Error bounds on the double occupancy of H in HSeP

HSeP lies in the yz plane, with z pointing from Se to P and H on the +y side. It has Se–H = 1.52 Å, Se–P = 2.11 Å and ∠HSeP = 107°. Ĥ is the Coulomb Hamiltonian of 12 electrons (38 more are frozen) in 9 orbitals: 15a′² 16a′² 17a′² 18a′² 6a″² 19a′² of Hartree–Fock (RHF) in cc-pVDZ, and the 3 virtual combinations closest to the STO-3G space. Its rounded integrals define a finite-basis problem, not the continuum one. Energies are in mEh, with totals counted from E(RHF) = −2741.078 Eh. The Fock levels are 15a′ −973 (72% on Se), 16a′ −716 (60% on P), 17a′ −525 (53% on Se), 18a′ −427 (54% on Se), 6a″ −400 (85% on Se), 19a′ −303 (88% on P), 7a″ 82 (85% on P), 20a′ 290 (56% on P) and 21a′ 302 (49% on Se). Percentages are uncertified weights of orbitals on atoms and, below, of vectors in excitations i → a of the RHF determinant (only the largest are listed).

ψ is the lowest of 1316 ¹A′ states (in Cs), and A is the double occupancy of H, n↑n↓ in its atomic 1s orbital. Operators are projected on these states. Atomic orbitals are the valence STO-3G functions, projected on the active orbitals and Löwdin-orthogonalized. Enclose ⟨A⟩ in ψ from the means E, a and standard deviations σ, Δ of Ĥ, A in trial states φ: configuration interaction truncated by excitation rank. A sharp floor under the second level may be used. Bounds are rounded outwards. Widths are taken from the printed bounds; other table entries, intermediate steps and diagnostics use unrounded values.

As an exception, ratios quoted in the text come from the printed numbers. Bounds on sin θ are rounded up, and the worst-case cos θ down.

On the ¹A′ states, verified factorizations give A₋ = 0 ≤ A ≤ A₊ = 1. The determinant's Δ² = 0.439² is 30% 17a′ → 21a′, 12% 16a′ → 21a′ and 7.9% 19a′ → 21a′, and its σ² = 250² is 12% 17a′² → 21a′², 12% 18a′ 6a″ → 7a″ 20a′ and 7.3% 18a′² → 20a′². The second ¹A′ level (89% 19a′² → 7a″²), rounded down, is β = 129. A verified Cholesky factorization of Ĥ − β plus a rank-one term proves that only ψ lies below it (this step needs the whole matrix, and is not timed below).

Write ψ = φ cos θ + χ sin θ, with χ ⊥ φ. Any admixture of levels above β adds to the spread of φ's energy, so (Temple, Eckart) tan θ ≤ σ/(β − E), which for CISD is 79.96/(129 + 56.2): at worst, sin θ = 0.3964 and cos θ = 0.9180. If B ⪰ 0 has mean b in φ, Cauchy–Schwarz gives ⟨B⟩ ≥ ⟨ψ|B|φ⟩²/b ≥ (b cos θ − Δ sin θ)²/b for a positive bracket (Weinhold). Here a = 0.214 and Δ = 0.4100. For B = A the bracket is 0.214×0.9180 − 0.4100×0.3964 = 0.034, which adds next to nothing to A₋. For B = 1 − A the bracket is 0.786×0.9180 − 0.4100×0.3964 = 0.559, so ⟨A⟩ ≤ 1 − 0.559²/0.786 ≈ 0.61.

The same steps for each trial state, with the milliseconds taken to find it, give:
φ | dimension | ms | E | σ | a | Δ | sin θ ≤ | lower | upper
RHF | 1 | <0.1 | 0.0 | 250 | 0.260 | 0.439 | 0.889 | A₋ | A₊
CISD | 106 | 0.9 | −56.2 | 80.0 | 0.214 | 0.410 | 0.397 | A₋ | 0.61
CISDT | 396 | 8 | −58.0 | 61.1 | 0.213 | 0.409 | 0.311 | 0.02 | 0.51
CISDTQ | 891 | 77 | −59.8 | 14.5 | 0.209 | 0.407 | 0.0769 | 0.15 | 0.28
CISDTQ5 | 1216 | 190 | −59.9 | 5.49 | 0.209 | 0.407 | 0.0291 | 0.186 | 0.234

The RHF value, 0.2602, is first excluded by CISDTQ5, and that proves that correlation in this space lowers ⟨A⟩ by 0.026 to 0.075. The width at CISDTQ5 is 94% of 0.0510, the distance from RHF's 0.2602 to the uncertified true 0.2092.

Diagonalization (uncertified) gives E₀ = −59.92 and ⟨A⟩ = 0.2092, and locates the slack. For some of the trial states, the table compares the bound on sin θ that an exact E₀ would allow with the true value, and then shows what the error χ is made of and how much it changes ⟨A⟩:
φ | E − E₀ | Eckart's √((E − E₀)/(β − E₀)) | true sin θ | χ | unsigned cosine of χ and (A − a)φ | linear term, sin 2θ ⟨χ, Aφ⟩ | ⟨A⟩ − a
CISD | 3.7 | 0.15 | 0.055 | 46% triples | 0.10 | −0.0045 | −0.0046
CISDT | 1.9 | 0.11 | 0.035 | 86% quadruples | 0.12 | −0.0033 | −0.0033
CISDTQ | 0.082 | 0.021 | 0.0060 | 84% 5-fold excitations | 0.043 | −0.00021 | −0.00021
CISDTQ5 | 0.010 | 0.0075 | 0.0019 | 98% 6-fold excitations | 0.019 | −3.0×10⁻⁵ | −3.0×10⁻⁵

At CISDT, the bound on sin θ is 8.9 times the truth: it allows for an error only 189 above E₀, while the root-mean-square excitation is 1750. For CISDT, (A − a)φ is 59% singles and χ mainly quadruples, and taking the two as parallel overstates the linear term 8.3-fold.

With CISDTQ5's sin θ ≤ 0.0291, other observables are bounded too:
observable | range | RHF | a | Δ | lower | upper
local spin of Se, S² of the electrons in its valence atomic orbitals | [0, 3.75] | 0.91 | 1.15 | 0.964 | 1.08 | 1.21
electron repulsion, Σ1/r_ij over pairs of the 12 active electrons (in Eh) | [18.43, 23.44] | 19.851 | 19.764 | 0.617 | 19.727 | 19.803

Varying Se–P, with new orbitals, CISDTQ5 gives:
Se–P | β − E | σ | sin θ ≤ | range | a | Δ | lower | upper
1.80 Å | 260 | 5.02 | 0.0194 | [0, 1] | 0.252 | 0.434 | 0.235 | 0.269
2.11 Å | 189 | 5.49 | 0.0291 | [0, 1] | 0.209 | 0.407 | 0.186 | 0.234
2.50 Å | 139 | 6.87 | 0.0494 | [0, 1] | 0.190 | 0.392 | 0.152 | 0.230
2.80 Å | 113 | 8.87 | 0.0784 | [0, 1] | 0.19 | 0.389 | 0.12 | 0.26
3.40 Å | 62 | 13.6 | 0.217 | [0, 1] | 0.19 | 0.388 | 0.05 | 0.38